BC₅³⁴⁺ as a pentagonal pyramid: a lower bound from the local energy, built term by term

An electron moves around these fixed nuclei, with positions (x, y, z) in bohr:
  1: charge 5 at (0, 0, 0.118)
  2: charge 6 at (0.204, 0, −0.014)
  3: charge 6 at (0.063, 0.194, −0.014)
  4: charge 6 at (−0.165, 0.12, −0.014)
  5: charge 6 at (−0.165, −0.12, −0.014)
  6: charge 6 at (0.063, −0.194, −0.014)
E is the ground-state energy. In atomic units, without the constant repulsion between the nuclei, H = −∇²/2 + V, where V is the sum over the nuclei of −(charge)/(distance from the nucleus). Write Δ for ∇².
A variational calculation with many Gaussians gives E ≈ −140.7 (computed). The task is to prove a lower bound without a basis set.

Terms that are alike share a coefficient, and are written as sums:
  Σ is over all the nuclei
  Σ_A is over nucleus 1
  Σ_B is over nuclei 2, 3, 4, 5 and 6
  Σ_K is over the pairs (1, 2), (1, 3), (1, 4), (1, 5) and (1, 6), 0.24 apart
  Σ_L is over the pairs (2, 3), (2, 6), (3, 4), (4, 5) and (5, 6), 0.24 apart
  Σ_T is over the triples (1, 2, 3), (1, 2, 6), (1, 3, 4), (1, 4, 5) and (1, 5, 6)
Inside a sum, a, b and d are the electron's distances from the first, second and third nucleus. So |∇a| = 1 and Δa = 2/a, and c = ∇a·∇b is the cosine of the angle between the directions to the two nuclei. Also r² = x² + y² + z².

The local energy of φ = exp(−S) is
  W = Hφ/φ = V + ΔS/2 − |∇S|²/2.
For any state ψ, integration by parts gives ⟨ψ|H − W|ψ⟩ = ∫|∇ψ − ψ∇φ/φ|²/2 ≥ 0, so E ≥ inf W (Barta's inequality). Here S must be finite inside the region. It may have cusps, but no kink across a surface, which would add a delta function to W. W is concave in the coefficients of S, so optimizing them is a convex problem with one constraint for each configuration, and only a few constraints are active. Adding a multiple of f to S changes W at the rate Δf/2 − ∇S·∇f. It can raise the best bound by at most its coefficient times the sum of these rates, weighted by the active constraints' Lagrange multipliers. Limits are for ε → 0⁺. Where W diverges, the constraint is that its leading coefficient is not negative, and the rates are those of that coefficient. The rates use the printed coefficients. Multipliers and optimized values are only computed. The multipliers add up to 1, apart from those where W diverges, and negligible ones are left out. “Proved” means that W ≥ the bound was verified for all configurations by interval arithmetic on boxes, with 1/r as a coordinate far away, and with each pole bounded through its coefficient. Proved bounds are rounded down, and the gaps and their percentages come from the bounds and E as printed.

Start with S = α Σ_A(a) + β Σ_B(a), a product of orbitals on all the nuclei. W's poles at the nuclei must not be negative, so α ≥ 5 and β ≥ 6. But far away all the ∇a are parallel, so |∇S|² tends to at least 1225, and the best bound is only −1225/2. S needs each cusp only near its own nucleus.

Each new term comes from a scan of simple ones, with additive constants sized from the variational calculation. Every candidate in turn is added, with all the coefficients roughly optimized, and one is picked by how close its bound comes to the computed E, with a penalty for a long formula. The other candidates shown are sampled afterwards, favouring those that gain, but leaving out any that beat it or nearly tie. Pairs of the candidates shown are tried too, though some may be skipped. A pair is kept only if it looks clearly better than those tried that include the term picked and have no tiny coefficient. The search also tries dropping a term that it added earlier. These tries are reported only when they are adopted.

Round 1. About 160 candidates are tried for a term γf, including these:
  f = Σ_B(1/(0.1 + a²)), Δf = Σ_B(8a²/(0.1 + a²)³ − 6/(0.1 + a²)²).
  f = Σ_L(1/(a + b)), Δf = Σ_L(−2/(a(a + b)²) − 2/(b(a + b)²) + 4(1 + c)/(a + b)³).
  f = ln(Σ(exp(−8a))), for which, with m for the sum, ∇m = Σ((−8 exp(−8a))∇a), Δm = Σ((64 − 16/a) exp(−8a)) and Δf = Δm/m − |∇m|²/m².
  f = Σ_B(√(0.03 + a²)), Δf = Σ_B(3/√(0.03 + a²) − a²/((0.03 + a²)√(0.03 + a²))).
  f = Σ_T(1/(a + b + d)).
  f = 1/Σ(1/(0.3 + a)), for which, with m for the sum, ∇m = Σ((−1/(0.3 + a)²)∇a), Δm = Σ(2/(0.3 + a)³ − 2/(a(0.3 + a)²)) and Δf = 2|∇m|²/m³ − Δm/m².
With all the coefficients optimized again:
  f | best γ | bound
  Σ_B(1/(0.1 + a²)) | no gain (meaning under about 1% of what is left to gain)
  Σ_L(1/(a + b)) | −0.46 | −236
  ln(Σ(exp(−8a))) | −1.0 | −144
  Σ_B(√(0.03 + a²)) | −9.5 | −171
  Σ_T(1/(a + b + d)) | −0.40 | −325
  1/Σ(1/(0.3 + a)) | 95 | −150
Keep ln(Σ(exp(−8a))), so that S = α Σ_A(a) + β Σ_B(a) + γ ln(Σ(exp(−8a))).
With γ = −1.02, β = 0.93 and α = 0.9, E ≥ −144.7 is proved, which leaves a gap of 4.0 to the computed E.
At the optimum, the active constraints are:
  (1) (0.1, 0.08, 0.11), 0.13 from nucleus 1: multiplier 0.45
  (2) (0, 0, −0.03), 0.15 from nucleus 1: multiplier 0.31
  (3) (0.08, 0.24, −0.02), 0.049 from nucleus 3: multiplier 0.24

Round 2. About 130 candidates are tried for a term δf, including these:
  f = ln(0.03 Σ_A(exp(−6a)) + Σ_B(exp(−6a))).
  f = Σ_L(ln(0.01 + ab)), Δf = Σ_L(2a/(b(0.01 + ab)) + 2b/(a(0.01 + ab)) + 2c/(0.01 + ab) − a²/(0.01 + ab)² − b²/(0.01 + ab)² − 2abc/(0.01 + ab)²).
  f = Σ_L(ln(a + b)), Δf = Σ_L(2/(a(a + b)) + 2/(b(a + b)) − 2(1 + c)/(a + b)²).
  f = Σ_L(ln(a² + b²)), Δf = Σ_L(12/(a² + b²) − 4a²/(a² + b²)² − 4b²/(a² + b²)² − 8abc/(a² + b²)²).
  f = Σ_K(1/(0.03 + ab)), Δf = Σ_K(−2a/(b(0.03 + ab)²) − 2b/(a(0.03 + ab)²) − 2c/(0.03 + ab)² + 2a²/(0.03 + ab)³ + 2b²/(0.03 + ab)³ + 4abc/(0.03 + ab)³).
  f = Σ_K(1/(a² + b²)), Δf = Σ_K(−12/(a² + b²)² + 8a²/(a² + b²)³ + 8b²/(a² + b²)³ + 16abc/(a² + b²)³).
  f = Σ_T(1/(a + b + d)).
With all the coefficients optimized again:
  f | rates at (1), (2), (3) | weighted sum | best δ | bound
  ln(0.03 Σ_A(exp(−6a)) + Σ_B(exp(−6a))) | 7.8, −9.6, −8.1 | −1.4 | −0.10 | −144.4
  Σ_L(ln(0.01 + ab)) | −59, 110, −87 | −13 | −0.0096 | −144.4
  Σ_L(ln(a + b)) | −34, 73, −88 | −14 | −0.085 | −143.3
  Σ_L(ln(a² + b²)) | −52, 190, −210 | −15 | −0.027 | −144.2
  Σ_K(1/(0.03 + ab)) | 940, −340, 1500 | 680 | 0.00068 | −144.0
  Σ_K(1/(a² + b²)) | 610, −600, 2400 | 660 | 0.00024 | −144.4
  Σ_T(1/(a + b + d)) | 59, −83, 180 | 44 | 0.011 | −144.1
Keep Σ_L(ln(a + b)), so that S = α Σ_A(a) + β Σ_B(a) + γ ln(Σ(exp(−8a))) + δ Σ_L(ln(a + b)).
With δ = −0.09, γ = −1.05, β = 1.27 and α = 0.94, E ≥ −143.4 is proved, which leaves a gap of 2.7.
At the optimum, the active constraints are:
  (1) (0.104, 0.076, 0.035), 0.13 from nuclei 2 and 3: multiplier 0.604
  (2) (0.08, 0.25, −0.01), 0.059 from nucleus 3: multiplier 0.22
  (3) (0.11, 0.08, 0.16), 0.14 from nucleus 1: multiplier 0.17
  (4) (0, 0, 0.24), 0.12 from nucleus 1: multiplier 0.006

Round 3. About 120 candidates are tried for a term ηf, including these:
  f = Σ_K(1/(0.1 + ab)), Δf = Σ_K(−2a/(b(0.1 + ab)²) − 2b/(a(0.1 + ab)²) − 2c/(0.1 + ab)² + 2a²/(0.1 + ab)³ + 2b²/(0.1 + ab)³ + 4abc/(0.1 + ab)³).
  f = Σ_K(ab/(a + b)), Δf = Σ_K(2a/(b(a + b)) + 2b/(a(a + b)) + 2c/(a + b) − 2a(2 + c)/(a + b)² − 2b(2 + c)/(a + b)² + 4ab(1 + c)/(a + b)³).
  f = Σ_L((a − b)²), Δf = Σ_L(12 − 4a/b − 4b/a − 4c).
  f = Σ_L(ln(0.01 + (a − b)²)), Δf = Σ_L(4(a − b)/(a(0.01 + (a − b)²)) − 4(a − b)/(b(0.01 + (a − b)²)) + 4(1 − c)/(0.01 + (a − b)²) + 8(a − b)²(c − 1)/(0.01 + (a − b)²)²).
  f = Σ_A(a²/(0.2 + a)), Δf = Σ_A(6/(0.2 + a) − 6a/(0.2 + a)² + 2a²/(0.2 + a)³).
  f = Σ_K(ln(0.1 + (a − b)²)), Δf = Σ_K(4(a − b)/(a(0.1 + (a − b)²)) − 4(a − b)/(b(0.1 + (a − b)²)) + 4(1 − c)/(0.1 + (a − b)²) + 8(a − b)²(c − 1)/(0.1 + (a − b)²)²).
  f = Σ_K(ln(a + b)), Δf = Σ_K(2/(a(a + b)) + 2/(b(a + b)) − 2(1 + c)/(a + b)²).
With all the coefficients optimized again:
  f | rates at (1), (2), (3), (4) | weighted sum | best η | bound
  Σ_K(1/(0.1 + ab)) | −210, 530, 370, 680 | 57 | 0.0074 | −143.01
  Σ_K(ab/(a + b)) | 3.7, −15, −9.2, −17 | −2.7 | −0.27 | −142.75
  Σ_L((a − b)²) | 1.4, −9.8, 1.1, 2.7 | −1.1 | −0.064 | −143.27
  Σ_L(ln(0.01 + (a − b)²)) | 150, −220, 45, 270 | 51 | 0.0026 | −143.19
  Σ_A(a²/(0.2 + a)) | 3.3, −6.4, 0.021, −1.3 | 0.58 | 1.0 | −143.08
  Σ_K(ln(0.1 + (a − b)²)) | 40, −31, 0.22, −28 | 17 | 0.023 | −143.09
  Σ_K(ln(a + b)) | 65, −140, −97, −160 | −9.0 | no gain
Keep Σ_K(ab/(a + b)), so that S = α Σ_A(a) + β Σ_B(a) + γ ln(Σ(exp(−8a))) + δ Σ_L(ln(a + b)) + η Σ_K(ab/(a + b)).
With η = −0.27, δ = −0.07, γ = −1.08, β = 1.2 and α = 1.32, E ≥ −142.8 is proved, which leaves a gap of 2.1.
At the optimum, the active constraints are:
  (1) (0.12, 0.08, 0.13), 0.14 from nucleus 1: multiplier 0.44
  (2) (−0.05, 0.17, 0), 0.12 from nucleus 3: multiplier 0.42
  (3) (0, 0, −0.05), 0.17 from nucleus 1: multiplier 0.1
  (4) (0.08, 0.24, −0.02), 0.049 from nucleus 3: multiplier 0.04
  (5) (0.063 + ε, 0.194, −0.014), on nucleus 3: εW → β − 5.24γ + 8.34δ + η − 6 (to three digits), multiplier 0.78
  (6) (ε, 0, 0.118), on nucleus 1: εW → α − 4.66γ + 5η − 5 (to three digits), multiplier 0.44

Round 4. About 110 candidates are tried for a term ζf, including these:
  f = 1/Σ(1/(0.1 + a)), for which, with m for the sum, ∇m = Σ((−1/(0.1 + a)²)∇a), Δm = Σ(2/(0.1 + a)³ − 2/(a(0.1 + a)²)) and Δf = 2|∇m|²/m³ − Δm/m².
  f = ln(0.5 Σ_A(exp(−12a)) + Σ_B(exp(−12a))).
  f = ln(0.03 Σ_A(exp(−5a)) + Σ_B(exp(−5a))).
  f = √(0.03 + r²), Δf = 3/√(0.03 + r²) − r²/((0.03 + r²)√(0.03 + r²)).
  f = Σ_L(ln(0.01 + (a − b)²)).
With all the coefficients optimized again:
  f | rates at (1), (2), (3), (4), (5), (6) | weighted sum | best ζ | bound
  1/Σ(1/(0.1 + a)) | −0.50, 0.14, 0.084, 0.10, 0.19, 0.17 | 0.074 | no gain
  ln(0.5 Σ_A(exp(−12a)) + Σ_B(exp(−12a))) | 46, −5.2, 22, −62, −10, −7.8 | 6.5 | 0.15 | −142.21
  ln(0.03 Σ_A(exp(−5a)) + Σ_B(exp(−5a))) | 13, −10, −7.9, −1.5, −2.6, −0.099 | −1.4 | −0.047 | −142.71
  √(0.03 + r²) | −2.1, 0.53, 6.8, −6.5, 0, 0 | −0.28 | no gain
  Σ_L(ln(0.01 + (a − b)²)) | 52, 190, 670, −260, −14, 0 | 150 | 0.0031 | −142.46
Keep ln(0.5 Σ_A(exp(−12a)) + Σ_B(exp(−12a))), so that S = α Σ_A(a) + β Σ_B(a) + γ ln(Σ(exp(−8a))) + δ Σ_L(ln(a + b)) + η Σ_K(ab/(a + b)) + ζ ln(0.5 Σ_A(exp(−12a)) + Σ_B(exp(−12a))).
With ζ = 0.15, η = −0.3, δ = −0.08, γ = −1.415, β = 1.128 and α = 1.072, E ≥ −142.26 is proved, which leaves a gap of 1.6.
At the optimum, the active constraints are:
  (1) (0.09, 0.07, 0), 0.13 from nuclei 2 and 3: multiplier 0.47
  (2) (0.06, 0.18, 0.12), 0.13 from nucleus 3: multiplier 0.26
  (3) (0.08, 0.26, 0), 0.070 from nucleus 3: multiplier 0.22
  (4) (0.03, 0.03, −0.04), 0.16 from nucleus 1: multiplier 0.05
  (5) (ε, 0, 0.118), on nucleus 1: εW → α − 4.66γ + 5η − 7.78ζ − 5 (to three digits), multiplier 0.81

Round 5. About 100 candidates are tried for a term κf, including these:
  f = Σ_K(ln(a + b)).
  f = Σ_K((a − b)⁴), Δf = Σ_K(8(a − b)³/a − 8(a − b)³/b + 24(1 − c)(a − b)²).
  f = ln(Σ(1/(0.01 + a²))), for which, with m for the sum, ∇m = Σ((−2a/(0.01 + a²)²)∇a), Δm = Σ(8a²/(0.01 + a²)³ − 6/(0.01 + a²)²) and Δf = Δm/m − |∇m|²/m².
  f = Σ_L(1/(a + b)).
With all the coefficients optimized again:
  f | rates at (1), (2), (3), (4), (5) | weighted sum | best κ | bound
  Σ_K(ln(a + b)) | 71.9, −84.9, −140, 43.7, 20.6 | −0.21 | no gain
  Σ_K((a − b)⁴) | 0.21, −0.090, −0.33, 0.12, −0.29 | −0.23 | −2.2 | −141.85
  ln(Σ(1/(0.01 + a²))) | −6.7, 35, −2.6, 8.9, 0 | 5.8 | 0.048 | −141.95
  Σ_L(1/(a + b)) | −250, 210, 320, −83, 0 | 3.4 | no gain
Keep Σ_K((a − b)⁴), so that S = α Σ_A(a) + β Σ_B(a) + γ ln(Σ(exp(−8a))) + δ Σ_L(ln(a + b)) + η Σ_K(ab/(a + b)) + ζ ln(0.5 Σ_A(exp(−12a)) + Σ_B(exp(−12a))) + κ Σ_K((a − b)⁴).
With κ = −2.2, ζ = 0.14, η = −0.47, δ = −0.06, γ = −1.392, β = 1.093 and α = 1.323, E ≥ −141.88 is proved, which leaves a gap of 1.2.
At the optimum, the active constraints are:
  (1) (−0.05, 0.15, 0.01), 0.12 from nuclei 3 and 4: multiplier 0.46
  (2) (0.014, 0.201, 0.086), 0.11 from nucleus 3: multiplier 0.38
  (3) (0.081, 0.25, 0.034), 0.076 from nucleus 3: multiplier 0.09
  (4) (0.04, 0, −0.07), 0.17 from nucleus 2: multiplier 0.06
  (5) (0, 0, 0.103), 0.015 from nucleus 1: multiplier 0.01

Round 6. About 100 candidates are tried for a term νf, including these:
  f = ln(Σ(1/(0.1 + a²))), for which, with m for the sum, ∇m = Σ((−2a/(0.1 + a²)²)∇a), Δm = Σ(8a²/(0.1 + a²)³ − 6/(0.1 + a²)²) and Δf = Δm/m − |∇m|²/m².
  f = Σ_A(ln(0.03 + a²)), Δf = Σ_A(6/(0.03 + a²) − 4a²/(0.03 + a²)²).
  f = Σ_K(1/(a + b)), Δf = Σ_K(−2/(a(a + b)²) − 2/(b(a + b)²) + 4(1 + c)/(a + b)³).
  f = Σ_T(1/(a + b + d)).
  f = Σ_K((a − b)²), Δf = Σ_K(12 − 4a/b − 4b/a − 4c).
  f = √(0.03 + r²).
With all the coefficients optimized again:
  f | rates at (1), (2), (3), (4), (5) | weighted sum | best ν | bound
  ln(Σ(1/(0.1 + a²))) | −7.7, 4.4, 12, −6.9, −16 | −1.4 | −0.20 | −141.64
  Σ_A(ln(0.03 + a²)) | 3.9, −11, −35, −3.6, 98 | −4.8 | −0.074 | −141.54
  Σ_K(1/(a + b)) | −3.2, 210, 290, 100, −5300 | 57 | 0.0012 | −141.80
  Σ_T(1/(a + b + d)) | −60, 120, 170, 19, −1500 | 19 | 0.0026 | −141.82
  Σ_K((a − b)²) | 2.8, 0.51, −2.3, 7.7, −120 | 0.54 | 0.22 | −141.80
  √(0.03 + r²) | 1.8, −2.8, −6.1, 5.2, 7.1 | −0.40 | −0.11 | −141.82
Keep Σ_A(ln(0.03 + a²)), so that S = α Σ_A(a) + β Σ_B(a) + γ ln(Σ(exp(−8a))) + δ Σ_L(ln(a + b)) + η Σ_K(ab/(a + b)) + ζ ln(0.5 Σ_A(exp(−12a)) + Σ_B(exp(−12a))) + κ Σ_K((a − b)⁴) + ν Σ_A(ln(0.03 + a²)).
With ν = −0.08, κ = −2.3, ζ = 0.17, η = −0.64, δ = −0.057, γ = −1.47, β = 1.061 and α = 2.02, E ≥ −141.58 is proved, which leaves a gap of 0.88.

In all, S = 2.02 Σ_A(a) + 1.061 Σ_B(a) − 1.47 ln(Σ(exp(−8a))) − 0.057 Σ_L(ln(a + b)) − 0.64 Σ_K(ab/(a + b)) + 0.17 ln(0.5 Σ_A(exp(−12a)) + Σ_B(exp(−12a))) − 2.3 Σ_K((a − b)⁴) − 0.08 Σ_A(ln(0.03 + a²))
gives E ≥ −141.58. The gap is 0.63% of the binding energy, −E.